Choosing N-representability conditions beyond P, Q and G: 8 electrons in 8 orbitals of the molecule C=CC(C)F with its C2–C3 bond stretched to 3.25 Å

The molecule C₄H₇F (SMILES C=CC(C)F, with its heavy atoms numbered from the left), with its C2–C3 bond stretched from 1.50 to 3.25 Å. Bond lengths in Å: C1–C2 1.32; C3–F 1.39; C2–H8 1.08. We keep 8 electrons in 8 atom-centred combinations of RHF/6-31G* orbitals, and freeze the other 32. They are 1 = sp(C3→F), 2 = sp(F→C3), 3 = sp(C2→C3), 4 = sp(C3→C2), 5 = sp(C2→H8), 6 = s(H8), 7 = p(C1), 8 = p(C2).

H = Σ h_pq E_pq + ½ Σ (pq|rs)(E_pq E_rs − δ_qr E_ps), where E_pq = a_p†a_q + b_p†b_q, and a and b annihilate up and down electrons. Our bounds are for this finite model, defined by these rounded integrals, with h_pq = h_qp, (pq|rs) = (qp|rs) = (rs|pq) and all others zero. Repulsion integrals under 2 were replaced by their mean field. All energies are in millihartree.
h11 = −2216, h22 = −2779, h33 = −2624, h44 = −2140, h55 = −2877, h66 = −2206, h77 = −1900, h88 = −2606, h12 = −515, h13 = 6, h14 = −104, h15 = −1, h18 = −4, h23 = 8, h24 = −5, h26 = −2, h28 = 3, h35 = −77, h36 = 27, h38 = −2, h45 = 6, h46 = −7, h56 = −427, h58 = −2, h68 = −1, h78 = −115
(11|11) = 739, (11|22) = 539, (11|33) = 192, (11|44) = 548, (11|55) = 155, (11|66) = 134, (11|77) = 123, (11|88) = 156, (22|22) = 1154, (22|33) = 171, (22|44) = 375, (22|55) = 139, (22|66) = 126, (22|77) = 109, (22|88) = 138, (33|33) = 583, (33|44) = 230, (33|55) = 549, (33|66) = 335, (33|77) = 300, (33|88) = 517, (44|44) = 582, (44|55) = 185, (44|66) = 152, (44|77) = 146, (44|88) = 186, (55|55) = 834, (55|66) = 507, (55|77) = 310, (55|88) = 616, (66|66) = 815, (66|77) = 231, (66|88) = 377, (77|77) = 607, (77|88) = 337, (88|88) = 614
(12|12) = 18, (14|14) = 43, (24|24) = 3, (34|34) = 6, (35|35) = 52, (36|36) = 9, (37|37) = 2, (38|38) = 40, (56|56) = 13, (57|57) = 2, (58|58) = 75, (68|68) = 4, (78|78) = 7
(11|12) = 36, (11|14) = 14, (11|18) = −2, (11|23) = −2, (11|34) = −21, (11|35) = 9, (11|36) = 4, (11|46) = 3, (22|12) = 15, (22|13) = 3, (22|14) = 16, (22|23) = −7, (22|24) = −19, (22|34) = −20, (22|35) = 8, (22|38) = 2, (22|46) = 4, (22|58) = 2, (33|14) = 5, (33|23) = 2, (33|34) = −6, (33|35) = 19, (33|36) = 23, (33|45) = −2, (33|56) = −12, (33|78) = −12, (44|12) = 4, (44|13) = −2, (44|14) = 16, (44|24) = 4, (44|34) = −11, (44|35) = 11, (44|36) = 7, (44|45) = −2, (44|46) = 3, (55|14) = 5, (55|23) = 2, (55|34) = −15, (55|35) = −7, (55|46) = −3, (55|56) = 6, (55|78) = −20, (66|14) = 5, (66|34) = −4, (66|35) = −13, (66|36) = −38, (66|45) = 2, (66|46) = −6, (66|56) = 17, (66|78) = −6, (77|14) = 2, (77|34) = −4, (77|35) = −25, (77|36) = 9, (77|45) = 2, (77|46) = −3, (77|56) = −4, (77|78) = −11, (88|14) = 4, (88|23) = 2, (88|34) = −10, (88|35) = −5, (88|36) = 13, (88|46) = −2, (88|56) = −8, (88|78) = −10
(12|14) = 4, (13|14) = −3, (14|24) = −3, (35|45) = −4, (35|78) = −4, (36|56) = −4, (37|38) = −3, (37|58) = −5, (38|57) = −4, (38|58) = 20, (38|68) = 3, (57|58) = −9, (58|68) = 3

How cheaply can we bound the energy E of the lowest singlet to within 0.5? The variational 2-RDM (two-electron reduced density matrix) lower bound, or bootstrap, is a semidefinite program. Its unknowns are the one- and two-body moments (expectation values), and it minimizes ⟨H⟩ under conditions that the true state meets. The moments that it finds, the minimizer, need not be those of any state. They can be taken real, and averaged over spin rotations. We start with the sum rules ⟨N⟩ = 8, ⟨E_pq N⟩ = 8⟨E_pq⟩ and ⟨S²⟩ = 0, and with ⟨O†O⟩ ≥ 0 for every O that removes two electrons (the P condition), adds two (Q) or moves one (G). At each step we try further conditions, going on to larger ones, up to a limit, if none gains much. We shortlist them by their results, and from that list keep the cheapest that meets the target, or else the cheapest that gains at least nine tenths as much as the best.

For orbital 1, say, α1 = a1†a1, β1 = b1†b1, α1′ = 1 − α1, n1 = E11, q1 = n1 − 1, and S1 is its spin. A configuration lists the number of electrons in each orbital. The upper bound comes from a trial state, here the lowest singlet eigenvector, at −13489.14. Its main configurations, with their weights rounded down, are 11111111 16.4%, 02111111 15.5%, 11112011 7.7%, 02112011 7.3%, 11110211 4.2%, 02110211 3.9%. Numbers are computed in floating point unless they are called proved. Proved bounds are rounded outwards. Unproved energies and gains can be off by 1 in their last digit, as we round them so that they add up. Working uses the printed numbers, an expectation value given without working uses the unrounded moments, and a 0 may be a small number rounded.

Step 1. P, Q and G give −13497.84, which leaves a gap of 8.70. We show a few of the moments, rounded, in units of 10⁻⁴. We mostly pick ones that differ a lot from the trial state's, or that a test below depends on.
moment | meaning | trial state | minimizer
S1·S3 | spin correlation of sp(C3→F) and sp(C2→C3) | −96 | −195
S1·S4 | spin correlation of sp(C3→F) and sp(C3→C2) | 84 | 190
S2·S3 | spin correlation of sp(F→C3) and sp(C2→C3) | 63 | 153
S3·S8 | spin correlation of sp(C2→C3) and p(C2) | 548 | 710
S7·S8 | spin correlation of p(C1) and p(C2) | −5122 | −5241
E85² | a pair from sp(C2→H8) to p(C2) | −90 | −193
E83E85 | electrons from sp(C2→C3) to p(C2) and from sp(C2→H8) to p(C2) | −41 | −178
Against the trial state, the minimizer changes the terms of H that move no electrons by −12.4. Among the others, it saves most on moving a pair from sp(C2→H8) to p(C2) (−0.8), then two electrons from sp(C2→C3) and sp(C2→H8) to p(C2) (−0.5), then an electron from sp(C2→C3) to s(H8) (−0.5).

To find the numbered tests, we scan thousands of simple inequalities at the minimizer, and pick a few that it breaks, favouring short ones with a large estimated gain.

Erdahl's T1 condition is ⟨O†O + OO†⟩ ≥ 0 for any sum O of products of three annihilators. The three-body terms cancel.
(1) This tests the amplitude for moving two electrons from sp(C2→C3) and p(C1) to sp(C3→C2) and p(C2) with the T1 operators u = b3a7a8, v = a3a7b8 and w = a4a8b8, writing (u,v) for ⟨u†v + vu†⟩.
(u,u) = ⟨β3α7α8 + β3′α7′α8′⟩ = ⟨1 − β3 − α7 − α8 + β3α7 + β3α8 + α7α8⟩ = 10000 − 5035 − 5096 − 4884 + 2851 + 2176 + 10 = 22
(v,v) = ⟨α3α7β8 + α3′α7′β8′⟩ = ⟨1 − α3 − α7 − β8 + α3α7 + α3β8 + α7β8⟩ = 10000 − 5035 − 5096 − 4884 + 2366 + 2176 + 3504 = 3031
(w,w) = ⟨α4α8β8 + α4′α8′β8′⟩ = ⟨1 − α4 − α8 − β8 + α4α8 + α4β8 + α8β8⟩ = 10000 − 4910 − 4884 − 4884 + 2196 + 2701 + 1365 = 1584
(u,v) = ⟨−a3†b8†b3a8⟩ = 473
(u,w) = ⟨a4†b8†b3a7⟩ = 126
(v,w) = ⟨a4†a8†a7a3⟩ = 1708
For O = 4u − v + w, (O,O) = 16(22) + 3031 + 1584 − 8(473) + 8(126) − 2(1708) = −1225, which is impossible. The trial state gives 427.

T2 is like T1, but for products of a creator followed by two annihilators. Braces limit O to some orbitals. Three sets in braces give the orbitals for each of O's three factors. Doublet or quartet limits O to that spin. Three-positivity is ⟨O†O⟩ ≥ 0 for every O with terms of degree one and three, with the three-body moments as new unknowns.
A condition's cost is its number of Lagrange multipliers: one for an equation or inequality, and r(r + 1)/2 for each spin block with r rows, which makes 6304 for P, Q and G. Its least eigenvalue is that of its matrix at the current minimizer, in the moments' units, with a row for each distinct product of operators. Its gain is the rise in the bound when we add it and solve again. Higher moments are chosen to make the least eigenvalue as large as possible, even where kept conditions share them.
To search for good orbitals for a type of condition, we estimate the gains of many choices, solve with up to three of the most promising, and list the best. Other candidates may just take the orbitals of a numbered test. In all we solve with 11 conditions, and list 6.
condition | cost | least eigenvalue | gain
(1) with any coefficients | 6 | −75 | 0.61
quartet T2 on {3,4,7,8} | 300 | −109 | 1.41
quartet T1 on {2,3,4,5,6,7,8} | 630 | −44 | 0.68
T1 on {3,4,5,7,8} | 875 | −124 | 2.20
three-positivity on {3,7,8} | 1094 | −78 | 0.92
T1 on {3,5,8}{6,7,8}{3,4,5,7,8} | 1446 | −122 | 4.68
We keep T1 on {3,5,8}{6,7,8}{3,4,5,7,8}, and the gap falls to 4.02.

Step 2.
moment | meaning | trial state | minimizer
q1q4 | excess electrons in sp(C3→F) times excess electrons in sp(C3→C2) | −59 | −110
S2·S3 | spin correlation of sp(F→C3) and sp(C2→C3) | 63 | 180
S2·S4 | spin correlation of sp(F→C3) and sp(C3→C2) | −94 | −228
E43 | an electron from sp(C2→C3) to sp(C3→C2) | 6723 | 6749
E53 | an electron from sp(C2→C3) to sp(C2→H8) | 1106 | 1144

(2) This tests the amplitude for moving an electron from sp(C3→C2) to sp(C2→H8) with the T1 operators u = a1a2a4 and v = a1a2a5.
(u,u) = ⟨α1α2α4 + α1′α2′α4′⟩ = ⟨1 − α1 − α2 − α4 + α1α2 + α1α4 + α2α4⟩ = 10000 − 3018 − 6979 − 4934 + 13 + 1517 + 3397 = −4, which is already impossible
(v,v) = ⟨α1α2α5 + α1′α2′α5′⟩ = ⟨1 − α1 − α2 − α5 + α1α2 + α1α5 + α2α5⟩ = 10000 − 3018 − 6979 − 5688 + 13 + 1709 + 3979 = 16
(u,v) = ⟨−a5†a4 + a5†a4α1 + a5†a4α2⟩ = −123 + 45 + 85 = 7
For O = 3u − v, (O,O) = 9(−4) + 16 − 6(7) = −62, which is impossible. The trial state gives 13.8.

(3) X = α1 + α2 + α4 − 1 takes integer values, so X(X − 1) ≥ 0.
⟨½X(X − 1)⟩ = ⟨1 − α1 − α2 − α4 + α1α2 + α1α4 + α2α4⟩ = −5, which is impossible. The trial state gives 0.1.

We can ask that a few orbitals have a positive reduced density matrix, with only the electron numbers and spins that the other orbitals can complete. Its higher moments are new unknowns, shared with any other condition on those orbitals. A density matrix has a row for each allowed state.
We solve with 13 conditions, and list 9.
condition | cost | least eigenvalue | gain
(3) alone | 1 | – | 0.04
T1 on {1}{2}{4,5} | 13 | −7.0 | 0.08
density matrix of {1,2,4} | 105 | −2.2 | 0.69
quartet T1 on {1,2,3,4,6,7} | 210 | −10 | 0.11
T1 on {3,4,5,7,8} | 875 | −19 | 0.04
T1 on {1,2,3,4,5} | 875 | −32 | 0.75
T1 on {2,4}{1,4,6}{1,2,3,5,6} | 925 | −28 | 0.72
density matrix of {1,2,4,5} | 945 | −0.55 | 0.75
quartet T2 on {1,2,4,6,7} | 1275 | −13 | 0.33
The last addition has cut the gain of T1 on {3,4,5,7,8} from 2.20 to 0.04. We keep the density matrix of {1,2,4}, and the gap falls to 3.33.

Step 3.
moment | meaning | trial state | minimizer
S5·S8 | spin correlation of sp(C2→H8) and p(C2) | 200 | 244
S6·S8 | spin correlation of s(H8) and p(C2) | −204 | −255
E53 | an electron from sp(C2→C3) to sp(C2→H8) | 1106 | 1142
E43q2 | an electron from sp(C2→C3) to sp(C3→C2), times excess electrons in sp(F→C3) | 2658 | 2712
E23E42 | electrons from sp(C2→C3) to sp(F→C3) and from sp(F→C3) to sp(C3→C2) | −4699 | −4748

(4) This tests the amplitude for moving an electron from sp(C2→C3) to sp(C3→C2) with the T1 operators u = a1a2a4 and v = a1a2a3.
(u,u) = ⟨α1α2α4 + α1′α2′α4′⟩ = ⟨1 − α1 − α2 − α4 + α1α2 + α1α4 + α2α4⟩ = 10000 − 3015 − 6982 − 4931 + 14 + 1486 + 3428 = 0
(v,v) = ⟨α1α2α3 + α1′α2′α3′⟩ = ⟨1 − α1 − α2 − α3 + α1α2 + α1α3 + α2α3⟩ = 10000 − 3015 − 6982 − 5002 + 14 + 1498 + 3493 = 6
(u,v) = ⟨−a4†a3 + a4†a3α1 + a4†a3α2⟩ = −3378 + 1019 + 2369 = 10
For O = 2u − v, (O,O) = 4(0) + 6 − 4(10) = −34, which is impossible. The trial state gives 0.7.

T2′ extends T2 by letting each of its two squares add its own single annihilators, on any of the same orbitals, to O.
We solve with 25 conditions, and list 12. From a long list like this one we also drop some at random, but never the best of all.
condition | cost | least eigenvalue | gain
(4) with any coefficients | 3 | −7.2 | 0.07
T1 on {3,4,5,6} | 220 | −26 | 0.34
quartet T2 on {1,2,3,4,6}†{1,3,4}{2,3,4} | 465 | −23 | 0.13
T1 on {2,3,5}{3,4,6}{3,4,5,6} | 616 | −36 | 0.48
T1 on {1,2,3,4,5} | 875 | −33 | 0.30
density matrix of {1,2,3,4} | 945 | −0.56 | 0.21
T1 on {1,2,3,4,6,8} | 2695 | −37 | 0.30
T1 on {1,3,4,5,6,8} | 2695 | −34 | 0.70
T2′ on {3,4,5,6} | 2928 | −35 | 0.45
quartet T2 on {1,3,4,7}†{1,3,4,7,8}{2,3,4,5,7,8} | 3240 | −32 | 0.22
T1 on {2,3,4,5,6,7,8} | 6958 | −47 | 1.30
T2 on {3,4,7}†{1,4,5,7,8}{2,3,4,7,8} | 9279 | −32 | 0.15
We keep T1 on {2,3,4,5,6,7,8}, and the gap falls to 2.03.

Step 4.
moment | meaning | trial state | minimizer
S3·S8 | spin correlation of sp(C2→C3) and p(C2) | 548 | 573
S4·S8 | spin correlation of sp(C3→C2) and p(C2) | −638 | −668
E53 | an electron from sp(C2→C3) to sp(C2→H8) | 1106 | 1129
E43q2 | an electron from sp(C2→C3) to sp(C3→C2), times excess electrons in sp(F→C3) | 2658 | 2703
E23E42 | electrons from sp(C2→C3) to sp(F→C3) and from sp(F→C3) to sp(C3→C2) | −4699 | −4729
Against the trial state, the minimizer changes the terms of H that move no electrons by −2.69. Among the others, it saves most on moving an electron from sp(C2→C3) to sp(C2→H8) (−0.74), then an electron from sp(C2→C3) to sp(C3→C2) (−0.37).

(5) This tests the amplitude for moving an electron from sp(C2→C3) to sp(C3→C2) with the T1 operators u = a1a2a3, v = a1a2a4 and w = a1a2a6.
(u,u) = ⟨α1α2α3 + α1′α2′α3′⟩ = ⟨1 − α1 − α2 − α3 + α1α2 + α1α3 + α2α3⟩ = 2
(v,v) = ⟨α1α2α4 + α1′α2′α4′⟩ = ⟨1 − α1 − α2 − α4 + α1α2 + α1α4 + α2α4⟩ = 0
(w,w) = ⟨α1α2α6 + α1′α2′α6′⟩ = ⟨1 − α1 − α2 − α6 + α1α2 + α1α6 + α2α6⟩ = 17
(u,v) = ⟨−a4†a3 + a4†a3α1 + a4†a3α2⟩ = 6
(u,w) = ⟨−a6†a3 + a6†a3α1 + a6†a3α2⟩ = 6
(v,w) = ⟨−a6†a4 + a6†a4α1 + a6†a4α2⟩ = −2
For O = 3u − 3v − w, (O,O) = 9(2) + 9(0) + 17 − 18(6) − 6(6) + 6(−2) = −121, which is impossible. The trial state gives 7.

We solve with 13 conditions, and list 11.
condition | cost | least eigenvalue | gain
(5) alone | 1 | – | 0.02
T1 on {1}{2}{3,4,6} | 27 | −6.1 | 0.03
density matrix of {3,5,6,8} | 945 | −0.11 | 0.31
quartet T2 on {2,3,4,7,8}†{1,3,7,8}{2,3,7,8} | 1275 | −13 | 0.02
quartet T1 | 1596 | −17 | 0.12
density matrices of {3,5,6,7} and {3,5,6,8} | 1890 | −0.11 | 0.35
T1 on {1,3,4,5,6,8} | 2695 | −11 | 0.01
three-positivity on {3,5,6,8} | 5732 | −7.5 | 0.21
all of T1 | 15792 | −42 | 0.33
T2 on {1,2,3,4,7,8}†{1,2,4,8}{1,2,3,4,7} | 20961 | −38 | 0.21
quartet T2 | 25200 | −41 | 0.59
We keep quartet T2, and the gap falls to 1.44.

Step 5.
moment | meaning | trial state | minimizer
S3·S7 | spin correlation of sp(C2→C3) and p(C1) | −628 | −666
S3·S8 | spin correlation of sp(C2→C3) and p(C2) | 548 | 581
S4·S8 | spin correlation of sp(C3→C2) and p(C2) | −638 | −679
E43 | an electron from sp(C2→C3) to sp(C3→C2) | 6723 | 6732
E53 | an electron from sp(C2→C3) to sp(C2→H8) | 1106 | 1118

condition | cost | least eigenvalue | gain
quartet T1 | 1596 | −3.6 | 0.04
density matrices of {3,5,6,7} and {3,5,6,8} | 1890 | −0.06 | 0.21
all of T1 | 15792 | −4.0 | 0.11
We keep the density matrices of {3,5,6,7} and {3,5,6,8}, and the gap falls to 1.23.

Step 6.
moment | meaning | trial state | minimizer
S3·S7 | spin correlation of sp(C2→C3) and p(C1) | −628 | −684
S3·S8 | spin correlation of sp(C2→C3) and p(C2) | 548 | 596
S4·S8 | spin correlation of sp(C3→C2) and p(C2) | −638 | −695
E43 | an electron from sp(C2→C3) to sp(C3→C2) | 6723 | 6732
E53 | an electron from sp(C2→C3) to sp(C2→H8) | 1106 | 1109

condition | cost | least eigenvalue | gain
quartet T1 | 1596 | −3.5 | 0.04
all of T1 | 15792 | −4.6 | 0.10
three-positivity on {3,4,5,7,8} | 21330 | −25 | 0.42
We keep three-positivity on {3,4,5,7,8}, and the gap falls to 0.81.

We stop here, as the program now has too many unknowns.

These six additions cost 56929, and fall short of the target. Leaving out each addition in turn would lose 0.00, 0.16, 0.05, 0.31, 0.31 and 0.42. For comparison, P, Q and G would leave 1.85 with all of T1 at a cost of 15792, or 0.24 with all of T2′ at a cost of 164856.

For the conditions that we kept, the Lagrange multipliers write H as a constant plus terms with nonnegative expectation values (a sum-of-squares certificate, too long to print). Rounding them and the trial state, checking in exact arithmetic and rounding the result outwards proves −13489.95 ≤ E ≤ −13489.14.
Evaluating the certificate in the trial state shows where the remaining gap is, rounded so as to add up: 0.02 in P, 0.02 in Q, 0.29 in G, 0.04 in the density matrix of {1,2,4}, 0.07 in T1 on {2,3,4,5,6,7,8}, 0.14 in quartet T2, 0.02 in the density matrices of {3,5,6,7} and {3,5,6,8} and 0.21 in three-positivity on {3,4,5,7,8}. The other condition has under 0.01.